Casimir inequalities for a spin-(3/2, ½, ½, ½) Heisenberg strip with four sites, one triangle and one pentagon per cell

Each cell n ∈ ℤ has spins aₙ, bₙ, cₙ and dₙ of lengths 3/2, ½, ½ and ½ (ħ = 1), and

H = Σₙ [aₙ·bₙ + dₙ·aₙ₊₁ + 2 (aₙ·cₙ + cₙ·aₙ₊₁) + bₙ·dₙ + cₙ·cₙ₊₁].

Bound the ground-state energy per cell, e, in exact rationals by adding angular momenta.

Bounds and percentage ranges are rounded outwards (lower ends down, upper ends up), but a fraction's decimal after ≈ is rounded to the nearest. The gap and percentages come from the printed bounds.

Averaged over n, let x = ⟨aₙ·bₙ + dₙ·aₙ₊₁⟩/2, y = ⟨aₙ·cₙ + cₙ·aₙ₊₁⟩/2, z = ⟨bₙ·dₙ⟩ and u = ⟨cₙ·cₙ₊₁⟩, so that e = 2x + 4y + z + u. A block here is two groups of spins, with one coupling inside each and one between them. The pairs in a group of total length A add up to [A(A + 1) − Σs(s + 1)]/2, and groups of lengths A ≥ B have a scalar product in [−B(A + 1), AB]. A block's lowest level, averaged over its images under the lattice's symmetries, is a linear inequality on the means, and a linear program combines these.

Single bonds give x ≥ −5/4, y ≥ −5/4, z ≥ −3/4 and u ≥ −3/4, so e ≥ −5/2 − 5 − 3/4 − 3/4 = −9.

Blocks of three spins:
- b₁·(a₁ + d₁) ≥ −½×(2 + 1), so x + z ≥ −3/2 (the last optimum had −2).
- c₁·(a₁ + a₂) ≥ −½×(3 + 1), so y ≥ −1 (was −5/4).
- With c₁ + c₂ of length 0 or 1, 2 a₂·(c₁ + c₂) + 5 c₁·c₂ is at least 0 − 15/4 = −15/4 or −5 + 5/4 = −15/4, so 4y + 5u ≥ −15/4 (was −35/4).
Then e = x + (x + z) + (16/5)y + (1/5)(4y + 5u) ≥ −5/4 − 3/2 − 16/5 − 3/4 = −67/10 = −6.7. An optimal point is x = −5/4, y = −1, z = −1/4, u = 1/20. Such blocks of four, five or six gain nothing in x, y, z and u alone.

Bring in the uncoupled p = ⟨aₙ·dₙ + bₙ·aₙ₊₁⟩/2 and q = ⟨aₙ·aₙ₊₁⟩, which must cancel in the end:
- With a₁ + d₁ of length 1 or 2, 4 b₁·(a₁ + d₁) + a₁·d₁ is at least −4 − 5/4 = −21/4 or −6 + 3/4 = −21/4, so 4x + 4z + p ≥ −21/4.
- With b₁ + d₁ of length 0 or 1, (a₁ + a₂)·(b₁ + d₁) + 4 b₁·d₁ is at least 0 − 3 = −3 or −4 + 1 = −3, so x + 2z + p ≥ −3/2.
- With a₁ + b₁ and d₁ + a₂ of lengths (1, 1), (1, 2), (2, 1) or (2, 2), −2 (a₁ + b₁)·(d₁ + a₂) + a₁·b₁ + 2 d₁·a₂ is at least −2 − 5/4 − 5/2 = −23/4, −4 − 5/4 + 3/2 = −15/4, −4 + 3/4 − 5/2 = −23/4 or −8 + 3/4 + 3/2 = −23/4, so 3x − 2z − 4p − 2q ≥ −23/4.
- With a₁ + a₂ of length 0, 1, 2 or 3, 6 c₁·(a₁ + a₂) + a₁·a₂ is at least 0 − 15/4 = −15/4, −6 − 11/4 = −35/4, −9 − 3/4 = −39/4 or −12 + 9/4 = −39/4, so 12y + q ≥ −39/4.
Then e = (23/30)x + (1/10)(4x + 4z + p) + (13/30)(x + 2z + p) + (2/15)(3x − 2z − 4p − 2q) + (1/5)(4y + 5u) + (4/15)(12y + q) ≥ −23/24 − 21/40 − 13/20 − 23/30 − 3/4 − 13/5 = −25/4 = −6.25. An optimal point is x = −5/4, y = −15/16, z = 0, u = 0, p = −1/4, q = 3/2.

Bring in the uncoupled r = ⟨bₙ·cₙ + cₙ·dₙ⟩/2 and t = ⟨cₙ·bₙ₊₁ + dₙ·cₙ₊₁⟩/2, which must cancel in the end:
- With c₁ + a₂ + c₂ of length ½, 3/2 or 5/2, (d₁ + b₂)·(c₁ + a₂ + c₂) + c₁·a₂ + c₁·c₂ + a₂·c₂ is at least −1 − 9/4 = −13/4, −5/2 − 3/4 = −13/4 or −7/2 + 7/4 = −7/4, so 2x + 2y + u + 2r + 2t ≥ −13/4.
- With b₁ + d₁ of length 0 or 1, −2 c₁·(b₁ + d₁) + b₁·d₁ is at least 0 − 3/4 = −3/4 or −1 + 1/4 = −3/4, so z − 4r ≥ −3/4.
- c₁·b₂ ≤ ½×½, so t ≤ 1/4.
Then e = (46/81)(2x + 2y + u + 2r + 2t) + (7/162)(4x + 4z + p) + (61/162)(x + 2z + p) + (17/162)(3x − 2z − 4p − 2q) + (7/81)(4y + 5u) + (17/81)(12y + q) + (23/81)(z − 4r) − (92/81)t ≥ −299/162 − 49/216 − 61/108 − 391/648 − 35/108 − 221/108 − 23/108 − 23/81 = −1979/324 ≈ −6.1080. An optimal point is x = −115/108, y = −1195/1296, z = −5/18, u = −1/81, p = 13/108, q = 71/54, r = 17/144, t = 1/4.

All two-group blocks of up to six among nine consecutive spins (ordered a₁, b₁, c₁, d₁, a₂, …), with 20 unknowns, give e ≥ −6.0215 from 14 inequalities, a separate certificate that is not printed. The uncoupled p, q, r and t were picked with hindsight, by trying subsets of the means in this program's certificate.

From above, take products of blocks in which two groups at full length are coupled to their least total spin. The projection theorem gives the moments, and a bond between blocks has their product. Periods of 1 and 2 cells were searched.
- Single spins, repeated every cell: point a₁ up and b₁, c₁, d₁ down. Then x = −3/4, y = −3/4, z = 1/4 and u = 1/4, so e ≤ −4.
- Pairs, repeated every cell: couple a₁ with c₁ to total spin 1, pointing up, so that ⟨a₁·c₁⟩ = −5/4, ⟨aᶻ₁⟩ = 5/4 and ⟨cᶻ₁⟩ = −1/4; point b₁, d₁ down. Then x = −5/8, y = (−5/4 − 5/16)/2 = −25/32, z = 1/4 and u = 1/16, so e ≤ −65/16 = −4.0625.
- Up to five spins, repeated every cell: couple c₁ + d₁ + b₂ (spin 3/2) with a₂ to a singlet, so that, for example, ⟨c₁·a₂⟩ = −5/4. Then x = −5/4, y = (0 − 5/4)/2 = −5/8, z = 0 and u = 0, so e ≤ −5.

Numerically, locally translation-invariant density matrices on 9 spins certify e ≥ −5.772 (2 s for the best cluster tried), and a matrix-product state of bond dimension 32 certifies e ≤ −5.692 (2 s). The gap between the rational bounds −6.0215 (from all two-group blocks) and −5 is 1.02, about 18% of |e| ≈ 5.692. By the numerical bounds, the rational lower bound's own error is 24 to 33% of that gap.

The matrix-product state has x = −1.168, y = −0.904, z = 0.096, u = 0.164, p = −0.372, q = 1.273, r = 0.204 and t = 0.222 (uncertified). Its excess over −1979/324 is the sum of each inequality's slack times its multiplier:

inequality | slack | multiplier | product
2x + 2y + u + 2r + 2t ≥ −13/4 | 0.122 | 46/81 | 0.069
4x + 4z + p ≥ −21/4 | 0.590 | 7/162 | 0.025
x + 2z + p ≥ −3/2 | 0.152 | 61/162 | 0.057
3x − 2z − 4p − 2q ≥ −23/4 | 0.996 | 17/162 | 0.105
4y + 5u ≥ −15/4 | 0.954 | 7/81 | 0.082
12y + q ≥ −39/4 | 0.175 | 17/81 | 0.037
z − 4r ≥ −3/4 | 0.030 | 23/81 | 0.009
t ≤ 1/4 | 0.028 | 92/81 | 0.032

These products, from the rounded means, add up to 0.416.

With coupling J on the x, z and u bonds, e = 2Jx + 4y + Jz + Ju. Keep to coupled pairs. Other blocks then matter too:
- c₂·(c₁ + c₃) ≥ −½×(1 + 1), so u ≥ −1/2.

J | optimal x, y, z, u | e ≥
0 to 5 | −5/4, −1, −1/4, 1/20 | −4 − (27/10)J
5 to 8 | −5/4, −5/16, −1/4, −1/2 | −5/4 − (13/4)J